Local-energy lower bounds in the singlet M = 0⁺ sector of charges −1, −1, +5/4 with masses 1, 1, 8 in a plane

Particles 1, 2 and 3 have charges −1, −1, +5/4 and masses 1, 1, 8, and move in a continuous plane, with 1/r potentials. The first two are identical, with spin ½. With ħ = 1,
H = p₁²/2 + p₂²/2 + p₃²/16 − 1.25/r₁ − 1.25/r₂ + 1/r₁₂,
where r₁ and r₂ are measured from particle 3 and p₃ = −p₁ − p₂.
The singlet M = 0⁺ sector has angular momentum 0, even parity under reflection and symmetry in the positions of 1 and 2. Its continuum starts at E∞ = −25/9, the 1s energy of the pair (1, 3), whose reduced mass is 8/9. Bound the bottom E₁ of its spectrum from below without knowing any higher level, with gaps relative to the binding energy B = E∞ − E₁.

Bounds and the final range are rounded outwards (lower ends down, upper ends up). Gaps come from the printed numbers.

Barta's inequality. Take φ = exp(−S), which needn't be normalizable. Writing ψ = φf gives ⟨H⟩ = ∫ |φ|² Σᵢ|∇ᵢf|²/(2mᵢ) + ⟨Hφ/φ⟩, so E₁ is at least the infimum of the local energy Hφ/φ = V + Σᵢ(ΔᵢS − |∇ᵢS|²)/(2mᵢ). The poles of the potential V cancel if S's slope in each distance is exactly that pair's reduced mass times its attraction, divided by ½ (in a plane), here (8/9) × 1.25/0.5 and −0.5 × 1/0.5. That gives S₀ = (20/9)r₁ + (20/9)r₂ − r₁₂ and, with θᵢ the angle at particle i,
Hφ/φ = −59/9 + (20/9) cos θ₁ + (20/9) cos θ₂ − (50/81) cos θ₃.
This is least on a straight line, since a stationary triangle would need all three cosines' coefficients to share a strict sign. With particle 1, 2 or 3 in the middle it is −581/81, −581/81 or −121/81, so E₁ ≥ −581/81. Dropping the repulsion and p₃² gives −6.25, which is better. From above, 154 Hylleraas terms give E₁ ≤ −3.4568, which sets the scale B ≈ 0.6790.

Cubic corrections. Take S = S₀ + P/(ℓ² + r₁² + r₂²) with ℓ = 1, where the cubic P leaves those slopes unchanged wherever two particles meet. Hφ/φ is concave in P, so the best P solves a convex problem. Its terms were dropped one at a time, always the one least missed on a sample of triangles. The table admits them in the reverse order, and gives the best bound so far:
term added | E₁ ≥ | gap/B
(r₁ + r₂)(r₁r₂ − r₁₂²) | −581/81 | 5.5
r₁₂² | −5.95 | 3.7
(r₁³ + r₂³) | −5.06 | 2.4
r₁₂³ | −5.01 | 2.3
[r₁r₂(r₁ + r₂ − r₁₂) + r₁₂(r₁² + r₂²)/2] | −4.75 | 1.9
(r₁² + r₂²) | −4.69 | 1.8
With all the terms, ℓ = 0.2 gives −5.35, ℓ = 0.5 gives −4.92 and ℓ = 3 gives −5.26.

Certificates. Clearing denominators turns Hφ/φ − E into a polynomial of degree 11, and its Bernstein coefficients are checked to be nonnegative on boxes of size and shape that cover all triangles, however large. With P's coefficients rounded, which can cost a little,
P = 0.58r₁₂² − 0.47(r₁ + r₂)(r₁r₂ − r₁₂²) proves E₁ ≥ −5.97;
P = 0.71r₁₂² − 0.63(r₁³ + r₂³) − 0.21(r₁ + r₂)(r₁r₂ − r₁₂²) proves E₁ ≥ −5.07;
P = 0.662r₁₂² − 1.15(r₁³ + r₂³) − 0.586r₁₂³ − 0.899(r₁ + r₂)(r₁r₂ − r₁₂²) + 1.06[r₁r₂(r₁ + r₂ − r₁₂) + r₁₂(r₁² + r₂²)/2] proves E₁ ≥ −4.75. On a few triangles, the local energy of S₀ compares as follows with that for the last P, whose three parts use the unrounded slopes:
r₁, r₂, r₁₂ | Hφ/φ for S₀ | S's three slopes | V | terms linear in S | quadratic term | Hφ/φ
0.3, 0.6, 0.3 | −7.2 | 2.11, 1.61, −0.467 | −2.92 | 4.18 | −4.84 | −3.58
0.3, 0.6, 0.6 | −4.2 | 2.13, 1.67, −0.186 | −4.6 | 4.7 | −3.9 | −3.8
0.3, 0.6, 0.9 | −1.5 | 2.23, 1.80, −0.123 | −5.14 | 5.01 | −3.65 | −3.78
0.3, 1.5, 1.2 | −7.2 | 2.24, 0.950, 0.109 | −4.2 | 4.6 | −3.5 | −3.1
0.6, 3, 3 | −4.2 | 2.36, 0.907, 0.0252 | −2.17 | 2.25 | −3.66 | −3.58
1.8, 2.4, 3 | −3.4 | 1.77, 1.19, 0.0996 | −0.8819 | 0.2386 | −2.7722 | −3.4155

What holds the cubic bound down at ℓ = 1. The dual optimum (uncertified) is a distribution over the triangles where Hφ/φ is least, here with r₁ ≤ r₂. Each row merges nearby triangles and shows the heaviest:
weight | r₁, r₂, r₁₂
44% | 0.67, 0.67, 1.21
22% | 0.251, 0.251, ≈ 0 (flat)
13% | infinitely large, as ≈ 0 : 1.00 : 1.00 (flat)
12% | ≈ 0, 0.544, 0.544 (flat)
9% | infinitely large, as 1.00 : 1.00 : ≈ 0 (flat)
< 1% | all others

Higher degrees. Take S = S₀ + P/(ℓ² + r₁² + r₂²)ⁿ, with P of degree 2n + 1 and ℓ from a coarse scan:
n | coefficients | ℓ | E₁ ≥ | gap/B | seconds
1 | 6 | 1 | −4.69 | 1.8 | 0.3
2 | 23 | 0.7 | −3.715 | 0.38 | 1
3 | 55 | 0.5 | −3.526 | 0.10 | 5
4 | 106 | 0.3 | −3.4901 | 0.049 | 30
So −3.4901 ≤ E₁ ≤ −3.4568. The binding energy lies between 0.6790 and 0.7124.